Density-matrix bounds for methylborane (CH₃BH₂) as its B–H bonds stretch, (6e, 7o)

The model geometry is Cs, with these bond lengths in Å: B–C 1.56; B–H1, B–H2 1.21; C–H3 1.11; C–H4, C–H5 1.10. Angles: H3–C–B 104°, H4–C–B 115°, H1–B–C 121°. Dihedrals: H3–C–B–H1 88°, H4–C–B–H1 −27°, H5–C–B–H1 −157°. From there B–H1 and B–H2 are set to r = 1.21, 1.5, 1.8, 2.1, 2.4 and 3 Å, the pieces moving rigidly. At each point H is the Coulomb Hamiltonian of 6 electrons in the 7 natural orbitals of a ¹A′ CASSCF/cc-pVDZ solution, with 5 inner orbitals (4 a′, 1 a″) kept full. This finite model is defined by its integrals in double precision, and its lower bounds say nothing about the continuum.

Orbitals at 1.21 Å (Cs labels; main atomic weights):
1 (a′): σ(C–H3); C 2p 48%, H3 1s 43%
2 (a″): σ(B–H); H1/H2 1s 50%, B 2p 48%
3 (a′): σ(B–H); H1/H2 1s 50%, B 2s 29%
4 (a′): σ*(C–H3); H3 1s 38%, C 2p 21%, H1/H2 1s 15%
5 (a′): σ*(B–H, C–H); H1/H2/H3 1s 49%, B 2s 26%
6 (a″): σ*(B–H); H1/H2 1s 48%, B 2p 44%
7 (a′): B 2p

E(r) is H's lowest singlet eigenvalue, in millihartree (mEh) from −65.446 hartree. The correlation energy will mean its depth below the restricted Hartree–Fock solution of H that is reached from Φ, the closed-shell determinant of these orbitals with most weight in that state. How do the lower bounds hold up along this path, and do MP2 or coupled cluster fall below them?

Energy bounds are rounded outwards (lower ones down, upper ones up), and MP2, CCSD and CCSD(T) energies towards E. The bounds' gaps, and the percentages that follow, come from the printed numbers.

⟨H⟩ is linear in the one- and two-electron density matrices (the moments), so its minimum under conditions that every state obeys is a lower bound, here certified in interval arithmetic. The minimizing moments are called the optimum. With annihilators a, occupations n = a†a and their total N, ⟨B†B⟩ ≥ 0 for any linear combination B of monomials aa (D), a†a† (Q) or a†a (G). For aaa (T1) or a†aa (T2), the three-electron terms cancel in ⟨B†B + BB†⟩ ≥ 0. The moments are spin-invariant, and obey the sum rules ⟨X(N − 6)⟩ = ⟨XS_z⟩ = 0 for X = 1 or a†a.

Full CI gives the trial state Ψ (¹A′), which is numerically exact, so the gaps below are the lower bounds' own slack.
r | natural occupations | weight of Φ | correlation energy | E ≤
1.21 Å | 1.98 1.98 1.98 0.02 0.02 0.02 0.01 | 0.97 | 48.5 | −48.322
1.5 Å | 1.98 1.96 1.96 0.04 0.03 0.02 0.01 | 0.95 | 62.0 | −8.621
1.8 Å | 1.98 1.93 1.91 0.10 0.06 0.02 0.01 | 0.91 | 81.7 | 66.903
2.1 Å | 1.98 1.87 1.81 0.21 0.10 0.02 0.01 | 0.84 | 109 | 134.480
2.4 Å | 1.98 1.82 1.59 0.42 0.14 0.03 0.02 | 0.71 | 146 | 181.288
3 Å | 1.98 1.86 1.06 0.94 0.07 0.07 0.02 | 0.49 | 263 | 203.861

Lower bounds, with each gap as a share of the correlation energy:
r | DQ | DQG | DQG+T1 | DQG+T1+T2
1.21 Å | −97.1 (101%) | −50.47 (4.4%) | −48.711 (0.80%) | −48.333 (0.023%)
1.5 Å | −67.0 (94%) | −11.01 (3.9%) | −9.110 (0.79%) | −8.640 (0.031%)
1.8 Å | −3.6 (86%) | 63.95 (3.6%) | 66.139 (0.94%) | 66.871 (0.039%)
2.1 Å | 44.7 (82%) | 130.37 (3.8%) | 133.261 (1.1%) | 134.423 (0.052%)
2.4 Å | 26.4 (106%) | 175.47 (4.0%) | 179.684 (1.1%) | 181.200 (0.060%)
3 Å | 19.5 (70%) | 201.68 (0.83%) | 203.282 (0.22%) | 203.833 (0.011%)
mean seconds | 0.05 | 0.09 | 0.2 | 1.3

Next is the DQG optimum, uncertified. An eigenvalue is the least value of a condition's mean square over B with coefficients of norm 1 (– if above −10⁻⁵).
r | DQG gap | largest difference from Ψ's occupations | T1 eigenvalue | T2 eigenvalue | gap closed by T1
1.21 Å | 2.148 | 0.0032 | −0.0026 | −0.0081 | 82%
1.5 Å | 2.389 | 0.0039 | −0.0037 | −0.0074 | 80%
1.8 Å | 2.953 | 0.0073 | −0.0050 | −0.0085 | 74%
2.1 Å | 4.11 | 0.013 | −0.010 | −0.017 | 70%
2.4 Å | 5.818 | 0.015 | −0.017 | −0.029 | 72%
3 Å | 2.181 | 0.019 | −0.0091 | −0.017 | 73%

At 1.21 Å, Ψ has the leading weights |2220000⟩ 0.971, |2110110⟩ 0.0049, |0222000⟩ 0.0042 (digits are occupations of that point's natural orbitals, in order). The DQG optimum violates T2, for example on orbitals 2, 3 [σ(B–H)]. For B = a†₃↓a₃↑a₂↑ (braces are anticommutators), {B†, B} = n₂↑n₃↑(1−n₃↓) + (1−n₂↑)(1−n₃↑)n₃↓ = n₃↓ + n₂↑n₃↑ − n₂↑n₃↓ − n₃↑n₃↓ has the mean 0.0002 in Ψ, but −0.0007 in that optimum. Alone, this inequality gives E ≥ −50.41, closing 2.8% of the gap.

That optimum also violates T1, for example on orbitals 1 [σ(C–H3)], 2 [σ(B–H)], 4 [σ*(C–H3)] and 5 [σ*(B–H, C–H)]. Take B₁ = a₅↑a₂↑a₁↑ and B₂ = a₄↑a₂↑a₁↑.
rounded mean of | Ψ | DQG
{B₁†, B₁} = n₁↑n₂↑n₅↑ + (1−n₁↑)(1−n₂↑)(1−n₅↑) = 1 − n₁↑ − n₂↑ − n₅↑ + n₁↑n₂↑ + n₁↑n₅↑ + n₂↑n₅↑ | 0.0035 | 0.0041
{B₂†, B₂} = n₁↑n₂↑n₄↑ + (1−n₁↑)(1−n₂↑)(1−n₄↑) | 0.0017 | 0.0013
{B₁†, B₂} = [n₁↑n₂↑ − (1−n₁↑)(1−n₂↑)]a†₅↑a₄↑ = −(1 − n₁↑ − n₂↑)a†₅↑a₄↑ | 0.0024 | 0.0033
In the last column the cross term's size exceeds the Cauchy–Schwarz limit √(0.0041×0.0013) = 0.0023. For B = B₁ − B₂, ⟨B†B + BB†⟩ = 0.0041 + 0.0013 − 2×0.0033 = −0.0012, against 0.0004 in Ψ. Alone, this 2×2 block gives E ≥ −50.42, closing 2.3% of the gap.

At 2.4 Å, where the DQG gap is largest in mEh, Ψ has the leading weights |2220000⟩ 0.712, |2202000⟩ 0.136, |2111100⟩ 0.092. The DQG optimum violates T2, for example on orbitals 2, 3 [σ(B–H)] and 4, 5 [σ*(B–H)]. Take B₁ = a†₅↓a₅↑a₂↑ and B₂ = a†₅↓a₄↑a₃↑.
rounded mean of | Ψ | DQG
{B₁†, B₁} = n₂↑n₅↑(1−n₅↓) + (1−n₂↑)(1−n₅↑)n₅↓ = n₅↓ + n₂↑n₅↑ − n₂↑n₅↓ − n₅↑n₅↓ | 0.061 | 0.058
{B₂†, B₂} = n₃↑n₄↑(1−n₅↓) + (1−n₃↑)(1−n₄↑)n₅↓ | 0.019 | 0.008
{B₁†, B₂} = [(1−n₅↓) + n₅↓]a†₂↑a†₅↑a₄↑a₃↑ = a†₂↑a†₅↑a₄↑a₃↑ | −0.031 | −0.032
In the last column the cross term's size exceeds the Cauchy–Schwarz limit √(0.058×0.008) = 0.022. For B = B₁ + 2B₂, ⟨B†B + BB†⟩ = 0.058 + 4×0.008 − 4×0.032 = −0.038, against 0.013 in Ψ. Alone, this 2×2 block gives E ≥ 175.79, closing 5.5% of the gap.

That optimum also violates T1, for example on orbitals 2, 3 [σ(B–H)] and 4 [σ*(B–H)]. Take B₁ = a₃↓a₃↑a₂↑ and B₂ = a₄↓a₄↑a₂↑.
rounded mean of | Ψ | DQG
{B₁†, B₁} = n₂↑n₃↑n₃↓ + (1−n₂↑)(1−n₃↑)(1−n₃↓) = 1 − n₂↑ − n₃↑ − n₃↓ + n₂↑n₃↑ + n₂↑n₃↓ + n₃↑n₃↓ | 0.730 | 0.751
{B₂†, B₂} = n₂↑n₄↑n₄↓ + (1−n₂↑)(1−n₄↑)(1−n₄↓) | 0.153 | 0.149
{B₁†, B₂} = [n₂↑ + (1−n₂↑)]a†₃↑a†₃↓a₄↓a₄↑ = a†₃↑a†₃↓a₄↓a₄↑ | −0.326 | −0.345
In the last column the cross term's size exceeds the Cauchy–Schwarz limit √(0.751×0.149) = 0.335. For B = B₁ + 2B₂, ⟨B†B + BB†⟩ = 0.751 + 4×0.149 − 4×0.345 = −0.033, against 0.038 in Ψ. Alone, this 2×2 block gives E ≥ 175.64, closing 2.9% of the gap.

At 3 Å, Ψ has the leading weights |2220000⟩ 0.489, |2202000⟩ 0.429, |2020020⟩ 0.017. The DQG optimum violates T1, for example on orbitals 1 [σ(C–H3)], 6 [B 2p] and 7 [σ*(C–H3)]. For B = a₇↑a₆↑a₁↑, {B†, B} = n₁↑n₆↑n₇↑ + (1−n₁↑)(1−n₆↑)(1−n₇↑) = 1 − n₁↑ − n₆↑ − n₇↑ + n₁↑n₆↑ + n₁↑n₇↑ + n₆↑n₇↑ has the rounded mean 0.000 in Ψ, but −0.002 in that optimum. Alone, this inequality, the better of two tried, gives E ≥ 201.958, closing 13% of the gap.

MP2, CCSD (iterated from the CISD amplitudes) and CCSD(T) are floating-point values for the same H, on the restricted Hartree–Fock solution that Φ relaxes to. A value below a lower bound is marked with the first rung that shows it. Unmarked values lie above E.
r | HOMO–LUMO gap (hartree) | MP2 | CCSD | CCSD(T)
1.21 Å | 0.84 | −32.6 | −48.251 | −48.294
1.5 Å | 0.70 | 13.7 | −8.40 | −8.527
1.8 Å | 0.59 | 99.7 | 67.64 | 67.22
2.1 Å | 0.43 | 182.7 | 136.6 | 135.39
2.4 Å | 0.32 | 251.1 | 185.4 | 182.32
3 Å | 0.16 | 300.9 | 204.47 | 199.0 < DQG
CCSD(T) is below this H's exact energy at 3 Å, by at least 203.833 − 199.0 = 4.833 mEh (1.8% of the correlation energy).

One point's lower bound and another's upper bound enclose E(3 Å) − E(1.21 Å), which the trial energies put at 252.183.
conditions | at least | at most | width over that
DQG | 201.68 − (−48.322) = 250.002 | 203.861 − (−50.47) = 254.331 | 1.7%
DQG+T1 | 203.282 − (−48.322) = 251.604 | 203.861 − (−48.711) = 252.572 | 0.38%
DQG+T1+T2 | 203.833 − (−48.322) = 252.155 | 203.861 − (−48.333) = 252.194 | 0.015%
DQG proves that 1.21 Å is the lowest of these points in this orbital space, whereas DQ cannot rule out 1.5 Å.